Squares of differential operators for a quartic dispersion

(a) On the line, with p = −i d/dx, let H = p⁴ + 2px²p − p² + 4x². Enclose E₀, the infimum of ⟨H⟩.
(b) As in (a), with H = p⁴ + 2px²p − 2p² + 4x².

Bounds are rounded outwards (lower ones down, upper ones up). Gaps and percentages come from the rounded numbers as printed.

(a) H is real, so take ψ real. Products are reduced by parts: ∫fψψ′ = −½∫f′ψ², ∫fψ′ψ″ = −½∫f′ψ′² and ∫fψψ″ = ∫(½f″ψ² − fψ′²).

The squares
  ‖ψ″ + ψ‖² = ⟨p⁴ − 2p² + 1⟩
  2‖xψ′‖² = ⟨2px²p⟩
  ‖ψ′ + 2xψ‖² = ⟨p² + 4x² − 2⟩
add up to ⟨H − 1⟩, so E₀ ≥ 1.

Mixing xψ′ into the squares does better:
  ‖ψ″ + (11/8)xψ′ + (5/4)ψ‖² = ⟨p⁴ + (121/64)px²p − (31/8)p² − 5/32⟩
  (7/64)‖xψ′ + (2/7)ψ‖² = ⟨(7/64)px²p − 5/224⟩
  (23/8)‖ψ′ + (27/23)xψ‖² = ⟨(23/8)p² + (729/184)x² − 27/8⟩
  (7/184)‖xψ‖² = ⟨(7/184)x²⟩
These add up to ⟨H − 199/56⟩, so E₀ ≥ 199/56 > 3.553.

The state e^(−2x²/3) has ⟨p⁴⟩ = 4/3, ⟨px²p⟩ = 3/4, ⟨p²⟩ = 2/3 and ⟨x²⟩ = 3/8, so E₀ ≤ 4/3 + 3/2 − 2/3 + 3/2 = 11/3 < 3.667.

So 3.553 ≤ E₀ ≤ 3.667, a gap of 3.9% of the height above the least value of H's Weyl symbol (2.89). Numerically (uncertified) E₀ ≈ 3.6391. On the same scale the lower bounds 1.000 and 3.553 miss it by 91% and 3.0%, and the upper by 0.97%.

(b) The squares
  ‖ψ″ + (5/4)ψ‖² = ⟨p⁴ − (5/2)p² + 25/16⟩
  2‖xψ′‖² = ⟨2px²p⟩
  (1/2)‖ψ′ + (11/4)xψ‖² = ⟨(1/2)p² + (121/32)x² − 11/8⟩
  (7/32)‖xψ‖² = ⟨(7/32)x²⟩
add up to ⟨H + 3/16⟩, so E₀ ≥ −3/16 > −0.188.

Mixing xψ′ into the squares does better:
  ‖ψ″ + (11/8)xψ′ + (23/16)ψ‖² = ⟨p⁴ + (121/64)px²p − (17/4)p² + 23/256⟩
  (7/64)‖xψ′ + (3/14)ψ‖² = ⟨(7/64)px²p − 33/1792⟩
  (9/4)‖ψ′ + (4/3)xψ‖² = ⟨(9/4)p² + 4x² − 3⟩
These add up to ⟨H − 41/14⟩, so E₀ ≥ 41/14 > 2.928.

The state e^(−3x²/4) has ⟨p⁴⟩ = 27/16, ⟨px²p⟩ = 3/4, ⟨p²⟩ = 3/4 and ⟨x²⟩ = 1/3, so E₀ ≤ 27/16 + 3/2 − 3/2 + 4/3 = 145/48 < 3.021.

So 2.928 ≤ E₀ ≤ 3.021, a gap of 3.1% of the height above the least value of H's Weyl symbol (3.00). Numerically (uncertified) E₀ ≈ 2.9972. On the same scale the lower bounds −0.188 and 2.928 miss it by 106% and 2.3%, and the upper by 0.79%.